Valence bonds for a Heisenberg magnet on an open ladder of three rungs

Site i has spin sᵢ and spin vector Sᵢ (ħ = 1). Enclose the lowest level E₀ of total spin 0, for
  (a) H = S₁·S₂ + S₁·S₃ + S₂·S₄ + S₃·S₄ + S₃·S₅ + S₄·S₆ + S₅·S₆, with all spins 1/2
  (b) H = −S₁·S₂ + 2S₁·S₃ + 2S₂·S₄ − S₃·S₄ + 2S₃·S₅ + 2S₄·S₆ − S₅·S₆, with all spins 1/2
  (c) H = 2S₁·S₂ + 4S₁·S₃ + 4S₂·S₄ + S₃·S₄ + 4S₃·S₅ + 4S₄·S₆ + 2S₅·S₆, with all spins 1/2
  (d) H = 3S₁·S₂ + 3S₁·S₃ + 2S₂·S₄ + 3S₃·S₄ + 3S₃·S₅ + 2S₄·S₆ + 3S₅·S₆, with all spins 1/2

Bounds, including those on percentages, are rounded outwards (lower ones down, upper ones up). Percentages come from the rounded numbers as printed.

(a) Let (i j) be the singlet ↑ᵢ↓ⱼ − ↓ᵢ↑ⱼ. A basis is a = (1 2)(3 4)(5 6), b = (1 6)(2 3)(4 5), c = (1 2)(3 6)(4 5), d = (1 4)(2 3)(5 6), e = (1 6)(2 5)(3 4). The operator Tᵢⱼ = ½ − 2Sᵢ·Sⱼ is 1 minus the swap, and crossed bonds reduce by (1 3)(2 4) = (1 2)(3 4) + (1 4)(2 3). It turns a, b, c, d, e into
  T₁₂: 2a, −c, 2c, −a, −a
  T₁₃: a + d, b + c, b + c, a + d, −a − b − c − d
  T₂₄: a + d, b + e, −a − b − d − e, a + d, b + e
  T₃₄: 2a, −e, −a, −a, 2e
  T₃₅: a + c, b + e, a + c, −a − b − c − e, b + e
  T₄₆: a + c, b + d, a + c, b + d, −a − b − c − d
  T₅₆: 2a, −d, −a, 2d, −a
Here H = 7/4 + K/2 with K = −T₁₂ − T₁₃ − T₂₄ − T₃₄ − T₃₅ − T₄₆ − T₅₆, and
  Ka = −10a − 2c − 2d
  Kb = −4b − e
  Kc = a − 5c + d + e
  Kd = a + c − 5d + e
  Ke = 4a + 2c + 2d − 4e

The characteristic polynomial is x⁵ + 28x⁴ + 300x³ + 1544x² + 3824x + 3648 = (x + 4)(x + 6)(x³ + 18x² + 96x + 152). At x = −9.76 − u, x³ + 18x² + 96x + 152 is −(u³ + 11.28u² + 30.4128u + 0.0373…), which has no zero for u ≥ 0, and at x = −9.75 it has the other sign, about 0.27. The factor x + 6 vanishes at −6 and x + 4 vanishes at −4. So the lowest root lies between −9.76 and −9.75. Hence −3.13 ≤ E₀ ≤ −3.125. The best single pairing, (1 2)(3 5)(4 6), has −9/4, so resonance supplies between 28% and 29% of E₀.

(b) Here H = 5/4 + K/2 with K = T₁₂ − 2T₁₃ − 2T₂₄ + T₃₄ − 2T₃₅ − 2T₄₆ + T₅₆, and
  Ka = −2a − 4c − 4d
  Kb = −8b − 3c − 3d − 5e
  Kc = −4a − 4c + 2d + 2e
  Kd = −4a + 2c − 4d + 2e
  Ke = 2a + 4c + 4d − 2e

The characteristic polynomial is x⁵ + 20x⁴ + 96x³ − 272x² − 2512x − 2688 = (x + 6)(x + 8)(x³ + 6x² − 36x − 56). At x = −9.25 − u, x³ + 6x² − 36x − 56 is −(u³ + 21.75u² + 109.6875u + 1.07…), and at x = −9.24 it is about 0.017. The factor x + 8 vanishes at −8 and x + 6 vanishes at −6. So the lowest root lies between −9.25 and −9.24. Hence −3.375 ≤ E₀ ≤ −3.37. The best single pairing, (1 6)(2 4)(3 5), has −3, so resonance supplies between 10% and 12% of E₀.

(c) Here H = 21/4 + K/2 with K = −2T₁₂ − 4T₁₃ − 4T₂₄ − T₃₄ − 4T₃₅ − 4T₄₆ − 2T₅₆, and
  Ka = −26a − 8c − 8d
  Kb = −16b − 2c − 2d − 7e
  Kc = −a − 16c + 4d + 4e
  Kd = −a + 4c − 16d + 4e
  Ke = 12a + 8c + 8d − 10e

The characteristic polynomial is x⁵ + 84x⁴ + 2660x³ + 39456x² + 270144x + 660480 = (x + 16)(x + 20)(x³ + 48x² + 612x + 2064). At x = −29.78 − u, x³ + 48x² + 612x + 2064 is −(u³ + 41.34u² + 413.6652u + 2.98…), and at x = −29.77 it is about 1.15. The factor x + 20 vanishes at −20 and x + 16 vanishes at −16. So the lowest root lies between −29.78 and −29.77. Hence −9.64 ≤ E₀ ≤ −9.635. The best single pairing, (1 2)(3 5)(4 6), has −15/2, so resonance supplies between 22% and 23% of E₀.

(d) Here H = 19/4 + K/2 with K = −3T₁₂ − 3T₁₃ − 2T₂₄ − 3T₃₄ − 3T₃₅ − 2T₄₆ − 3T₅₆, and
  Ka = −28a − 5c − 5d
  Kb = −10b + d − 2e
  Kc = 3a − b − 14c + 2d + 2e
  Kd = 4a + b + 3c − 13d + 3e
  Ke = 11a + 5c + 5d − 11e

The characteristic polynomial is x⁵ + 76x⁴ + 2206x³ + 30720x² + 205821x + 532332 = (x² + 26x + 159)(x³ + 50x² + 747x + 3348). At x = −26.77 − u, x³ + 50x² + 747x + 3348 is −(u³ + 30.31u² + 219.8987u + 1.80…), and at x = −26.76 it is about 0.39. The factor x² + 26x + 159 first vanishes at −13 − √10 ≈ −16.16. So the lowest root lies between −26.77 and −26.76. Hence −8.635 ≤ E₀ ≤ −8.63. The best single pairing, (1 2)(3 4)(5 6), has −27/4, so resonance supplies between 21% and 22% of E₀.